Kambe's coupling scheme for a Heisenberg magnet on a graph of six sites and 15 bonds

Site i has spin sᵢ and spin vector Sᵢ (ħ = 1). Find the lowest eigenvalue E₀, and the fields h at which the magnetization jumps when −hΣᵢ Sᵢᶻ is added, for
  (a) H = 6S₁·S₂ + 2S₁·S₃ + 2S₁·S₄ + S₁·S₅ + S₁·S₆ + 2S₂·S₃ + 2S₂·S₄ + S₂·S₅ + S₂·S₆ − S₃·S₄ + S₃·S₅ + S₃·S₆ + S₄·S₅ + S₄·S₆ + 6S₅·S₆, with all spins 1/2
  (b) H = S₁·S₂ + 4S₁·S₃ + 4S₁·S₄ + 3S₁·S₅ + 3S₁·S₆ + 4S₂·S₃ + 4S₂·S₄ + 3S₂·S₅ + 3S₂·S₆ + S₃·S₄ + 3S₃·S₅ + 3S₃·S₆ + 3S₄·S₅ + 3S₄·S₆ + S₅·S₆, with all spins 1/2
  (c) H = −S₁·S₂ − S₁·S₃ − S₁·S₄ + 2S₁·S₅ + 2S₁·S₆ − S₂·S₃ − S₂·S₄ + 2S₂·S₅ + 2S₂·S₆ − 2S₃·S₄ + 2S₃·S₅ + 2S₃·S₆ + 2S₄·S₅ + 2S₄·S₆ + 5S₅·S₆, with all spins 1
  (d) H = 3S₁·S₂ + 2S₁·S₃ + 2S₁·S₄ + 2S₁·S₅ + 2S₁·S₆ + 2S₂·S₃ + 2S₂·S₄ + 2S₂·S₅ + 2S₂·S₆ − S₃·S₄ + 2S₃·S₅ + 2S₃·S₆ + 2S₄·S₅ + 2S₄·S₆ − 2S₅·S₆, with all spins 1

(a) Let A = S₁ + S₂, B = S₃ + S₄, C = A + B, D = S₅ + S₆, S = C + D. Then
  H = 6S₁·S₂ − S₃·S₄ + 2A·B + 6S₅·S₆ + C·D = 2A² − (3/2)B² + (1/2)C² + (5/2)D² + (1/2)S² − 33/4.
These squares commute, a group of spin p has the square p(p + 1), and only the triangle rule ties their spins. For each spin of each group, keep the least sum of the terms within it, with the spins of its two parts that reach it:
  For A, spin 0 gives 0; 1 gives 4
  For B, spin 0 gives 0; 1 gives −3
  For C, spin 0 from (0, 0) gives 0; 1 from (0, 1) gives −3 + 1 = −2; 2 from (1, 1) gives 4 − 3 + 3 = 4
  For D, spin 0 gives 0; 1 gives 5
  For S, spin 0 from (0, 0) gives 0; 1 from (1, 0) gives −2 + 1 = −1; 2 from (1, 1) gives −2 + 5 + 3 = 6; 3 from (2, 1) gives 4 + 5 + 6 = 15

So E₀ = −1 − 33/4 = −37/4, at total spin 1. Minimizing each square separately would give −45/4, 22% too low. The slopes of the lower convex hull of the last line are the fields: the magnetization jumps to 2 at h = 7 and to 3 at h = 9.

(b) With the same groups,
  H = S₁·S₂ + S₃·S₄ + 4A·B + S₅·S₆ + 3C·D = −(3/2)A² − (3/2)B² + (1/2)C² − D² + (3/2)S² − 9/4.
The least partial sums are
  For A, spin 0 gives 0; 1 gives −3
  For B, spin 0 gives 0; 1 gives −3
  For C, spin 0 from (1, 1) gives −3 − 3 = −6; 1 from (1, 1) gives −3 − 3 + 1 = −5; 2 from (1, 1) gives −3 − 3 + 3 = −3
  For D, spin 0 gives 0; 1 gives −2
  For S, spin 0 from (1, 1) gives −5 − 2 = −7; 1 from (0, 1) gives −6 − 2 + 3 = −5; 2 from (1, 1) gives −5 − 2 + 9 = 2; 3 from (2, 1) gives −3 − 2 + 18 = 13

So E₀ = −7 − 9/4 = −37/4, at total spin 0. Minimizing each square separately would give −41/4, 11% too low. The magnetization jumps to 1 at h = 2, to 2 at h = 7 and to 3 at h = 11.

(c) With the same groups,
  H = −S₁·S₂ − 2S₃·S₄ − A·B + 5S₅·S₆ + 2C·D = −(1/2)B² − (3/2)C² + (3/2)D² + S² − 4.
The least partial sums are
  For A, spin 0 gives 0; 1 gives 0; 2 gives 0
  For B, spin 0 gives 0; 1 gives −1; 2 gives −3
  For C, spin 0 from (2, 2) gives −3; 1 from (1, 2) gives −3 − 3 = −6; 2 from (0, 2) gives −3 − 9 = −12; 3 from (1, 2) gives −3 − 18 = −21; 4 from (2, 2) gives −3 − 30 = −33
  For D, spin 0 gives 0; 1 gives 3; 2 gives 9
  For S, spin 0 from (0, 0) gives −3; 1 from (3, 2) gives −21 + 9 + 2 = −10; 2 from (4, 2) gives −33 + 9 + 6 = −18; 3 from (4, 1) gives −33 + 3 + 12 = −18; 4 from (4, 0) gives −33 + 20 = −13; 5 from (4, 1) gives −33 + 3 + 30 = 0; 6 from (4, 2) gives −33 + 9 + 42 = 18

So E₀ = −18 − 4 = −22, at total spin 2 or 3. Minimizing each square separately would give −37, 68% too low. The magnetization jumps to 4 at h = 5, to 5 at h = 13 and to 6 at h = 18.

(d) With the same groups,
  H = 3S₁·S₂ − S₃·S₄ + 2A·B − 2S₅·S₆ + 2C·D = (1/2)A² − (3/2)B² − 2D² + S².
The least partial sums are
  For A, spin 0 gives 0; 1 gives 1; 2 gives 3
  For B, spin 0 gives 0; 1 gives −3; 2 gives −9
  For C, spin 0 from (2, 2) gives 3 − 9 = −6; 1 from (1, 2) gives 1 − 9 = −8; 2 from (0, 2) gives −9; 3 from (1, 2) gives 1 − 9 = −8; 4 from (2, 2) gives 3 − 9 = −6
  For D, spin 0 gives 0; 1 gives −4; 2 gives −12
  For S, spin 0 from (2, 2) gives −9 − 12 = −21; 1 from (2, 2) gives −9 − 12 + 2 = −19; 2 from (2, 2) gives −9 − 12 + 6 = −15; 3 from (2, 2) gives −9 − 12 + 12 = −9; 4 from (2, 2) gives −9 − 12 + 20 = −1; 5 from (3, 2) gives −8 − 12 + 30 = 10; 6 from (4, 2) gives −6 − 12 + 42 = 24

So E₀ = −21, at total spin 0. Every square is at its own optimum. The magnetization jumps to 1 at h = 2, to 2 at h = 4, to 3 at h = 6, to 4 at h = 8, to 5 at h = 11 and to 6 at h = 14.